Bounds from closed walks for the attractive Hubbard model on the simple cubic lattice at n = 1

Spin-½ electrons move on an infinite three-dimensional lattice. The bond vectors, in the lattice basis, are (1,0,0), (0,1,0), (0,0,1). Each site has six bonds.

  H = −Σ_bonds t T_ij + Σ_sites U d_i,

with T_ij = Σ_σ (c†_iσ c_jσ + h.c.), n_i = n_i↑ + n_i↓ and d_i = n_i↑ n_i↓. Here t = 1 and U = −4. There is n = 1 electron per site, and e is the ground-state energy per site. What do closed walks prove about e and ⟨d⟩?

Bounds are rounded outwards (lower ones down, upper ones up). Gaps come from the printed bounds.

The Langer–Mattis bound. The lattice is bipartite, so averaging over particle–hole conjugation makes every ⟨n_iσ⟩ = ½. Then b_iσ = (2n_i,−σ − 1)c_iσ has {b, b†} = 1 and ⟨{c, b†}⟩ = 0, so c and b obey Pauli's principle as two orbitals would. Since d = (c†b + b†c)/4 + n_σ/2, H is quadratic in them apart from U/4 per site, and a level ε of the hopping matrix gives the block [[ε, −0.5], [−0.5, 0]] for each spin. Filling the negative levels gives
  e ≥ −1 − avg √(ε² + 1),
where avg is the mean over that matrix's spectrum. The Fermi sea in a staggered potential ±Δ, averaged over its sign, has ⟨d_i⟩ = ¼ + m_i², m_i being its staggered shift of ⟨n_i↑⟩. With |U|m² ≥ 2Δm − Δ²/|U|,
  e ≤ −1 + Δ²/4 − avg √(ε² + Δ²).

The band is ε = −2 cos k₁ − 2 cos k₂ − 2 cos k₃. Let w count the walks of j steps to each site. Then Σw², averaged over the start, is M_2j = avg ε^2j.
  From the origin, by j:
    1: 1 on (−1,0,0), (0,−1,0), (0,0,−1), (0,0,1), (0,1,0), (1,0,0). Σw² = 6.
    2: 6 on (0,0,0); 2 on (−1,−1,0), (−1,0,−1), (−1,0,1), (−1,1,0), (0,−1,−1), (0,−1,1), (0,1,−1), (0,1,1), (1,−1,0), (1,0,−1), (1,0,1), (1,1,0); 1 on (−2,0,0), (0,−2,0), (0,0,−2), (0,0,2), (0,2,0), (2,0,0). Σw² = 90.
    3: 15 on 6 sites; 6 on 8 sites; 3 on 24 sites; 1 on 6 sites. Σw² = 1860.
    4: 90 on (0,0,0); 48 on 12 sites; 28 on 6 sites; 12 on 24 sites; 6 on 12 sites; 4 on 24 sites; 1 on 6 sites. Σw² = 44730.
    5: 310 on 6 sites; 180 on 8 sites; 110 on 24 sites; 45 on 6 sites; 30 on 24 sites; 20 on 24 sites; 10 on 24 sites; 5 on 24 sites; 1 on 6 sites. Σw² = 1172556.
    6: 1860 on (0,0,0); 1200 on 12 sites; 795 on 6 sites; 480 on 24 sites; 300 on 12 sites; 210 on 24 sites; 90 on 8 sites; 66 on 6 sites; 60 on 48 sites; 30 on 24 sites; 20 on 12 sites; 15 on 24 sites; 6 on 24 sites; 1 on 6 sites. Σw² = 32496156.
So M_2 = 6, M_4 = 90, M_6 = 1860, M_8 = 44730, M_10 = 1172556 and M_12 = 32496156.

In x = ε², the square root has negative even derivatives and positive odd ones. So Gauss's quadrature overestimates its mean, and Radau's, with an extra node at x = 0, underestimates it.
  One Gauss node, at M_2: e ≥ −1 − √(6 + 1) ≥ −3.6458.
  One Radau node, at M_4/M_2 = 15 with weight M_2²/M_4 = 0.4, and Δ = 1.5: −1 + 0.5625 − (0.6) × 1.5 − (0.4)√(15 + 2.25) gives e ≤ −2.9988.
More nodes are zeros of the orthogonal polynomials P_(j+1) = εP_j − a_j P_(j−1), with a_j = 6, 9, 85/9, 77/9, 60849/6545, ≈8.9000. Numbers marked ≈ are rounded from exact fractions, which the later steps use. An equation with ≈ has rounded coefficients, and the nodes solve the exact one. Each sum is of weight × square root, and its bound is certified from unrounded values.
  Gauss, to M_6: 9x² − 220x + 510 = 0 at 2.59330 and 21.85114; 0.82310 × 1.89560 + 0.17690 × 4.78029 ≈ 2.40590, so e ≥ −3.4059.
  Radau, to M_8, Δ = 1.31: x² − 33x + 185 = 0 at 7.15923 and 25.84077; 0.41622 × 1.31000 + 0.48633 × 2.97915 + 0.09745 × 5.24946 ≈ 2.50566, so e ≤ −3.0766.
  Gauss, to M_10: x³ − 42.297x² + 412.26x − 526.83 ≈ 0 at 1.50080, 12.33279 and 28.46343; 0.67197 × 1.58139 + 0.26938 × 3.65141 + 0.05865 × 5.42802 ≈ 2.36462, so e ≥ −3.3647.
  Radau, to M_12, Δ = 1.23: x³ − 51.197x² + 705.96x − 2173.3 ≈ 0 at 4.31506, 16.67212 and 30.20984; 0.31532 × 1.23000 + 0.47988 × 2.41412 + 0.16676 × 4.26439 + 0.03804 × 5.63229 ≈ 2.47171, so e ≤ −3.0934.
Walks of 16 steps give −3.3528 ≤ e ≤ −3.0980, and of 24 steps give −3.3473 ≤ e ≤ −3.1000, and of 32 steps give −3.3465 ≤ e ≤ −3.1002, in <0.1 s. By Radau's rule the lower formula is at most −3.3461.

Anderson's bound instead spreads one cell of H − μN over equivalent terms of an operator h on the sites 001 010 011 012 021 111, numbered from 1, and takes its lowest level over all particle numbers. Sites are named by position, so 100 is the site at (1,0,0). The best weights, at μ = −2, round to
  h = −3(T_13 + T_23 + T_34 + T_35 + T_36)/5 − 4 d_3 + 2 n_3.
With 0, 1, 2, … electrons the lowest levels are about 0.00, −0.67, −1.864, −1.864, −1.864, −1.864, −1.864, −1.864, −1.864, −1.864, −1.864, −0.67, 0.00. The proved minimum gives e ≥ −1.8636 − 2 = −3.8636.
Below, U varies, and the best bounds' gap is relative to U/2 minus the upper bound.
U | Langer–Mattis | cluster | upper bound | gap
−1 | −2.2952 | −2.9450 | −2.2371 | 3.3%
−2 | −2.6168 | −3.2295 | −2.5009 | 7.7%
−4 | −3.3465 | −3.8636 | −3.1002 | 22%
−8 | −4.9963 | −5.3467 | −4.6710 | 48%
−16 | −8.6360 | −8.7799 | −8.3628 | 75%
The cluster is better in no row. At large |U| the two formulas tend to U/2 − 12/|U| and U/2 − 6/|U|.

Thus, at U = −4, −3.3465 ≤ e ≤ −3.1002. The lower bound comes from walks of 32 steps, by a separate certificate that is not shown. Since e is concave in U with slope ⟨d⟩, the chord to U = 0 gives ⟨d⟩ ≥ (−2.0187 + 3.1002)/4 ≥ 0.270, and that to U = −16 gives ⟨d⟩ ≤ (−3.1002 + 8.6360)/12 ≤ 0.462. The bound −2.0187 at U = 0 is from the same Gauss rule. Uncertified, the lower formula's slope is 0.386.